The lowest F° level of three bosons on a centre of charge 18, by projecting the repulsion

Three identical spinless bosons of unit mass and charge −1 move around a fixed charge Z = 18. In the continuum and in atomic units, H = Σᵢ(pᵢ²/2 − 18/rᵢ) + Σᵢ<ⱼ 1/rᵢⱼ. The sector F° has L = 3 and odd parity, with multiplets at E₁ ≤ E₂ ≤ …. Enclose E₁.

Bounds and ranges are rounded outwards (lower ends down, upper ends up), with the blocks' levels rounded down. The shares kept and each step's gap come from the printed numbers.

Without repulsion the orbitals lie at −162/n², and F° begins with 1s²4f at −334.125; 1s²5f at −330.48. So E₁ ≥ −334.125. As Z → ∞ the lowest level becomes 1s²4f. The hydrogenic Slater integrals of 1s²4f, in units of Z, are F⁰ = 5/8 for 1s²; F⁰ = 122069/1953125, G³ = 704/48828125 for 1s4f.

For a projector P on pair functions, Cauchy–Schwarz gives 1/r₁₂ ≥ P(P r₁₂ P)⁻¹P (Bazley). With a single function this replaces ⟨1/r₁₂⟩ by 1/⟨r₁₂⟩. At Z = 18 the three pairs of 1s²4f F° are:
pair | number | ⟨1/r₁₂⟩ | ⟨r₁₂⟩ | share kept
1s² S | 1 | F⁰ = 11.25 | 0.1215 | 73%
1s4f F° | 2 | F⁰ + G³/7 = 1.125 | 1.003 | 89%
Summed over pairs, that keeps 10.2 of a repulsion of 13.5.

Let P cover all pairs from 1s, 4f, so that a boson outside this set feels no repulsion. Lower all omitted orbitals of each l to the first of them, written for instance ≥5f (Fox). This comparison Hamiltonian splits into blocks. The inner block, with all three in the set, has three states, starting at −323.904. The others have infinitely degenerate levels. Here are the lowest few, one for each symmetry of the core, which is named by its largest component:
1s² S + ≥5f: −315.772 − 162/25 ≥ −322.252
1s + ≥2p, ≥3d: −162.000 − 162/4 − 162/9 ≥ −220.500
No such block undercuts −323.904, so E₁ ≥ −323.904.

Next we add hydrogenic shells or compact orbitals r^(l+j) exp(−36r), j = 0, 1, …, whose one-boson levels are also replaced by lower bounds. Compact (1,1) means one s and one p in all. At each step E₁ lies above the lesser of the two block columns, and below full CI in the same orbitals, all verified in interval arithmetic. Gaps are relative to 13.228, the best CI energy's rise above −334.125, and times leave out the integrals and the other moves.
step | added | states | inner block's lowest level | lowest other block | CI | gap | seconds | other moves tried, and their gaps
1 | 1s, 4f | 3 | −323.904 | S + ≥5f at −322.252 | −320.624 | 25% | 0.09 | –
2 | compact (1,1) | 10 | −321.856 | S + ≥5f at −320.204 | −320.691 | 8.8% | 0.03 | 5f: 24%
3 | compact (2,2,1) | 39 | −321.429 | S + ≥5f at −319.777 | −320.757 | 5.1% | 0.05 | 5f: 7.6%
4 | 5f | 78 | −321.371 | S + ≥6f at −317.797 | −320.856 | 3.9% | 0.06 | compact (3,3,2,1): 4.0%
5 | compact (3,3,2,1) | 269 | −321.249 | S + ≥6f at −317.676 | −320.874 | 2.8% | 0.2 | 6f: 3.7%
6 | compact (5,4,3,2) | 696 | −321.189 | S + ≥6f at −317.617 | −320.879 | 2.3% | 0.1 | 6f: 2.6%
7 | compact (7,6,5,4,3) | 3634 | −321.117 | S + ≥6f at −317.552 | −320.880 | 1.8% | 0.3 | 6f: 2.1%
8 | 6f | 4239 | −321.101 | S + ≥7f at −316.359 | −320.892 | 1.6% | 0.4 | –
9 | 7f | 4912 | −321.094 | S + ≥8f at −315.584 | −320.895 | 1.5% | 0.4 | –
10 | 8f | 5660 | −321.090 | S + ≥9f at −315.052 | −320.897 | 1.5% | 0.5 | –
Thus −321.090 ≤ E₁ ≤ −320.897, from step 10.

These diagnostics are uncertified, and use unrounded values. The last CI state's repulsion of 12.9 comes mainly from the pair symmetries below. The fourth column is the share that the projection misses in each step's own CI state. The last is how far the lowest inner level, whichever state that then is, falls if this symmetry's repulsion is dropped.
symmetry | pairs | repulsion | missed at steps 1–10 | fall
S | 1.00 | 10.9 | 27%, 6.6%, 3.4%, 3.4%, 2.4%, 1.9%, 1.3%, 1.3%, 1.3%, 1.3% | 10.9
F° | 2.00 | 2.01 | 11%, 11%, 11%, 4.5%, 4.4%, 4.2%, 3.5%, 2.5%, 2.0%, 1.8% | 2.09
In all 0.18 is missed, 80% of it in S pairs, against a last gap of 0.193. Traces aside, the CI state (in brackets, the inner block's) has 2.000 (2.000) s and 1.000 (1.000) f bosons, and in unscreened orbitals it includes 96.7% (97.5%) 1s²4f and 2.8% (2.2%) 1s²5f.

The F° continuum starts at the lowest S level of two bosons, which a separate calculation puts in [−312.91, −312.90]. So E₁ is bound by 7.98 to 8.19. With the inner block's next level in place of its lowest, the lower bound on E₂ first clears −320.897 at step 2, with −320.204, and reaches −318.216 at step 10, which proves E₂ − E₁ ≥ 2.681.

Beyond first order, Δ = E₁ + (33/32)Z² − 0.75000Z lies in [−0.465, −0.272]. Projection and CI at other charges give:
Z = 6 (1s, 4f–7f + 25 compact): E₁ in [−32.949, −32.905], Δ in [−0.324, −0.280]
Z = 10 (1s, 4f–7f + 25 compact): E₁ in [−95.993, −95.901], Δ in [−0.368, −0.276]